Sums of squares for the gap of a 5-state chain with a matrix-product ground state

On an infinite chain with the states |0⟩, |1⟩, |2⟩, |3⟩, |4⟩, Ω has amplitudes ⋯A(s₁)A(s₂)⋯, where
A(0) = [[0,0,0], [0,0,0], [0,0,1]]
A(1) = [[0,1,0], [0,0,0], [1,0,0]]
A(2) = [[1,0,0], [0,1,0], [0,0,−1]]
A(3) = [[0,0,0], [0,0,1], [−1,0,0]]
A(4) = [[0,0,1], [1,0,0], [0,1,0]]
In H = Σhᵢ, each h = 3P₁ + 3P₂ + 2P₃ + 3P₄ acts on 2 adjacent sites. The P's project on the spans of these orthogonal vectors (squared norms in brackets):
P₁: φ₁ = |10⟩ (1)
P₂: φ₂ = |00⟩ + |02⟩ (2); φ₃ = |14⟩ + |34⟩ − |41⟩ (3); φ₄ = |14⟩ + |20⟩ − |22⟩ + |41⟩ + |43⟩ (5); φ₅ = |00⟩ − |02⟩ − 2|20⟩ − 2|22⟩ + |34⟩ + |41⟩ − |43⟩ (13); φ₆ = 75|00⟩ − 75|02⟩ − 26|14⟩ + 84|20⟩ + 6|22⟩ + 10|34⟩ − 16|41⟩ − 36|43⟩ (20670)
P₃: φ₇ = |01⟩ + |03⟩ (2); φ₈ = |23⟩ + |32⟩ (2); φ₉ = |12⟩ + |30⟩ − |44⟩ (3); φ₁₀ = |21⟩ + |23⟩ − |30⟩ − |32⟩ − |44⟩ (5); φ₁₁ = 15|01⟩ − 15|03⟩ − 10|12⟩ + 12|21⟩ − 3|23⟩ + 8|30⟩ + 3|32⟩ − 2|44⟩ (780)
P₄: φ₁₂ = |04⟩ − |11⟩ (2); φ₁₃ = |13⟩ − |40⟩ (2); φ₁₄ = |04⟩ + |11⟩ − |13⟩ + |24⟩ − |40⟩ − |42⟩ (6); φ₁₅ = |24⟩ + 2|33⟩ + |42⟩ (6); φ₁₆ = 2|04⟩ + 2|11⟩ + |13⟩ − 3|24⟩ + 6|31⟩ + 2|33⟩ + |40⟩ − |42⟩ (60)
Bound the bulk gap Δ.

All bounds are rounded outwards (lower ones down, upper ones up). The percentage width comes from the printed bounds.

The entries of A(s₁)A(s₂) give the 2-site states that occur in Ω:
(1,1): |14⟩ + |22⟩ + |41⟩ − |43⟩
(1,2): |12⟩ + |21⟩ + |44⟩
(1,3): |13⟩ + |24⟩ + |40⟩ − |42⟩
(2,1): |24⟩ + |31⟩ − |33⟩ + |42⟩
(2,2): |22⟩ + |34⟩ + |41⟩
(2,3): |23⟩ + |30⟩ − |32⟩ + |44⟩
(3,1): |01⟩ − |03⟩ + |12⟩ − |21⟩ + |23⟩ − |32⟩ + |44⟩
(3,2): |04⟩ + |11⟩ − |24⟩ − |31⟩ + |42⟩
(3,3): |00⟩ − |02⟩ + |14⟩ − |20⟩ + |22⟩ − |34⟩ + |43⟩
They span 9 of 25 dimensions. Products of length 2 span all 3×3 matrices and 3 sites have exactly 9 zero-energy states. So on any longer stretch those differ only by their end indices, and Ω is the infinite chain's only one.

The transfer map E(X) = ΣA(s)XA(s)ᵀ is [[1,1,1], [1,1,1], [2,1,2]] on X₁₁,X₂₂,X₃₃ and [[1,0,1], [1,−1,−1], [1,1,−1]] on X₁₂,X₂₃,X₃₁ (likewise transposed). From x(x² − 4x + 1)(x³ + x² − x − 4)² = 0 its top eigenvalue is λ = 2 + √3, with left eigenvector L = diag(1, 0.7321, 1) and right R = diag(1, 1, 1.732). The next in modulus is 1.64e^(±0.77πi), so the correlation length is 1.22.

Upper bound. Superpose, with phases zˣ = e^(ikx), the states in which site x has B in place of A, where B(0) = e₂₃ + e₃₁, B(1) = 0, B(2) = 2e₁₂ − e₂₃, B(3) = 3e₁₃, B(4) = 4e₁₁ + e₂₂ in matrix units eᵢⱼ. A term of H feels only the copies with B under it, and each φ contributes (from unrounded λ, L and R, here and below):
φ | N = ⟨φ|BA + zAB⟩ | weight × tr(N†LNR)/‖φ‖²
φ₁ | ze₁₃ | 5.1962
φ₂ | (1+z)e₃₁ | 3.0000 + 3.0000 cos k
φ₃ | (−1+z)e₁₂ | 2.0000 − 2.0000 cos k
φ₄ | (2−z)e₁₂ + (−1+5z)e₂₃ + 3ze₃₁ | 28.180 − 10.008 cos k
φ₅ | (3−4z)e₁₂ + (1−3z)e₂₃ + (−1−z)e₃₁ | 9.1568 − 6.8325 cos k
φ₆ | (−22−14z)e₁₂ + (36−30z)e₂₃ + (−75−153z)e₃₁ | 4.7168 + 3.0228 cos k
φ₇ | e₃₂ | 1.0000
φ₈ | (−1+3z)e₁₃ + e₂₁ − 2ze₃₂ | 22.053 − 10.392 cos k
φ₉ | (−1−z)e₁₃ + (−1−3z)e₂₁ + ze₃₂ | 7.8564 + 5.2376 cos k
φ₁₀ | (−2+3z)e₁₃ + (−1−5z)e₂₁ + ze₃₂ | 17.020 − 5.3856 cos k
φ₁₁ | (1+z)e₁₃ + 13e₂₁ + (15−28z)e₃₂ | 2.9133 − 2.1450 cos k
φ₁₂ | e₂₂ + e₃₃ | 3.6962
φ₁₃ | −ze₁₁ + 2ze₃₃ | 11.892
φ₁₄ | (−2+3z)e₁₁ + (−1−z)e₂₂ + (1−3z)e₃₃ | 15.892 − 10.464 cos k
φ₁₅ | 4ze₁₁ + 3ze₂₂ − 7ze₃₃ | 53.729
φ₁₆ | (2−11z)e₁₁ + (4−5z)e₂₂ + (2−z)e₃₃ | 8.1837 − 4.0105 cos k
The sum 196.5 − 39.98 cos k, over λ²tr(LR) = 48.25, is the energy per site: 3.244 at k = 0. Copies 0,1,2,3 sites apart overlap by 3.08, 0.566, 0.577, 0.138, and the Fourier sum of all overlaps is the squared norm per site, 5.848. So Δ ≤ 0.555. The single mode Σₓe^(ikx)(Oₓ − ⟨O⟩)Ω with O = |4⟩⟨0| and k = 2π/3 gives 1.83. Optimizing B on 1, 2, 3 sites (36, 180, 900 parameters, 9 s) gives Δ ≤ 0.441, 0.390, 0.381 at k = 19π/24.

Lower bounds. Let εₘ be the least nonzero level of m consecutive terms with open ends. Terms more than 1 apart commute, so their products are ≥ 0, and ‖h‖ ≤ 3. Squaring the block and adding its translates, as Knabe did, then gives Δ ≥ (mεₘ − 3)/(m − 1), which no length below makes positive. More flexibly, a semidefinite program makes Σᵢⱼhᵢhⱼ/(m − |i − j|) − γΣhᵢ/m + Y⊗1 − 1⊗Y ≥ 0 on the block, where Y acts on the excited states of m − 1 terms, within each class of strings that they connect. Over all translates Y cancels and only distant products are missing, so H² ≥ γH and Δ ≥ γ.
m | largest matrix | εₘ ≥ | unknowns in Y | γ | seconds
2 | 42 | 0.1258 | 46 | fails (≈ −1.6) | 0.07
3 | 209 | 0.2469 | 2301 | 0.113 | 6

What mattered at m = 3. Each version of that inequality is limited by a worst block state (uncertified), whose products at distance 0, 1, … add up to about the best γ, in units of its energy. With Y = 0 it has 25, 52, 23% of its energy on successive terms, whereas Y forces equal shares.
version | % of its energy in the leading parts of h | products by distance | γ
Y = 0 | P₄: 43, P₃: 27, P₂: 25, P₁: 5 | 2.734, −3.744, 0.191 | none
no products beyond distance 1 | P₄: 46, P₃: 27, P₂: 23, P₁: 4 | 2.727, −3.361 | none
full | P₄: 36, P₃: 29, P₂: 29, P₁: 6 | 2.707, −2.800, 0.207 | 0.113
The best trial state puts 7, 29, 34, 30% of its energy in P₁, P₂, P₃, P₄.

So 0.113 ≤ Δ ≤ 0.381, a width of 70% of the upper bound. A ring of 6 sites has gap 0.389 (uncertified), but these bounds are for the infinite chain.